A spin-1 Coulomb problem with spin–orbit coupling along one axis, in a Zeeman field

In effective atomic units, H = ½p² + 0.2S_yp_z − S_z − 1/r, with spin-1 matrices S. Enclose E, the lowest level with L_z = m = 0 and even parity under z → −z combined with 2S_z² − 1, in the 3D continuum.

Bounds are rounded outwards (lower ones down, upper ones up), and each ε up to which W ≥ 0 is proved is rounded down. Gaps and percentages come from the printed numbers.

Without the attraction, H₀ has the lowest band ½p² − √((0.2p_z)² + 1²). At its minimum the spin lies along the field, and the energy is E₀ = −1.

Absorbing the coupling into a matrix gauge field costs at most 0.04/2, so the diamagnetic inequality gives E ≥ −0.5 − 0.02 − 1 = −1.52. Giving 0.48p² to the attraction puts its lowest level in this sector, n = 1, at −0.5/0.96. Then the band of H₀ − 0.48p² starts at −1. Together, E ≥ −1.5209. From above, the trial function e^(−λr) with nℓ, spin = 1s, +1 has ⟨H⟩ = 0.5λ² − λ − 1, and λ = 1 gives E ≤ −1.5.

To prove E ≥ ε, show that H − ε has no negative eigenvalue. For a share t of the kinetic energy, write H − ε = [t(p² + λ²)/2 − 1/r] + W. The bracket is diagonal in the Sturmians, which are Coulomb functions with the common exponent λ and ⟨1/r⟩ = 1. Its entries are tλn − 1, with n = radial nodes + ℓ + 1, so only the first few are negative. If W ≥ 0, then W ≥ WP(PWP)⁻¹PW for any projector P (Aronszajn), and with P on a few Sturmians that leaves a finite matrix.

Now P takes all Sturmians with n ≤ N. The upper bound is Rayleigh–Ritz's in the same shells, with its own λ, and both are checked in interval arithmetic.
N | functions | λ | t | lower | upper | gap/binding | seconds, given λ
1 | 2 | 1 | 0.96 | −1.5090 | −1.5000 | 0.018 | 0.009
2 | 5 | 1.2 | 0.699 | −1.50375 | −1.50350 | 5.0e-4 | 0.01
3 | 10 | 1.2 | 0.69 | −1.5036382 | −1.5036252 | 2.6e-5 | 0.009
5 | 24 | 1.2 | 0.69 | −1.503633322 | −1.503633301 | 4.2e-8 | 0.01
The binding energy obeys 0.503633301 ≤ E₀ − E ≤ 0.503633322, and relative gaps use its lower end. The earlier lower bounds fall short of the best upper one by 3.2% (diamagnetic inequality) and 3.4% (shared kinetic energy).

At N = 3 and λ = 1.2, a small t leaves more Sturmians with tλn < 1, and a large t makes W ≥ 0 fail sooner:
t | 1/(tλ) | W ≥ 0 is proved up to ε = | lower
0.07 | 11.9 | −1.0504 | none found
0.2 | 4.17 | −1.1440 | none found
0.4 | 2.08 | −1.2880 | −1.503661
0.69 | 1.21 | −1.4968 | −1.5036382
0.84 | 0.992 | −1.6048 | −1.605

The best Ritz function's moments (uncertified), with the first trial's in brackets, are ⟨1/r⟩ ≈ 1.00 (1.00), ⟨r⟩ ≈ 1.49 (1.50), ⟨S_yp_z⟩ ≈ −0.0367 (0) and ⟨S_z⟩ ≈ 0.998 (1.00). The weights of ℓ = 0, 1 and 2 are 0.9977, 0.0022 and 2.4e-5.

Other levels, bounded the same way:
sector | level | lower | upper | level − E ≥ | ≤
m = 0, odd parity | 1 | −1.12889 | −1.12888 | 0.37474 | 0.37476
m = 1, even parity | 1 | −1.12590 | −1.12589 | 0.37773 | 0.37775
m = 1, odd parity | 1 | −1.05655 | −1.05654 | 0.44708 | 0.44710

The sector's lowest level of H + gS_z is concave in g, and its slope is the mean ⟨S_z⟩. So the chords between lower bounds at ±g and E ≤ −1.503633301 enclose that mean.
g | lower at g | lower at −g | mean ≥ | ≤
0.3 | −1.204460758 | −1.803074849 | 0.99724 | 0.99814
0.03 | −1.473701231 | −1.533567992 | 0.997735 | 0.997824
0.003 | −1.500639994 | −1.506626675 | 0.997769 | 0.997792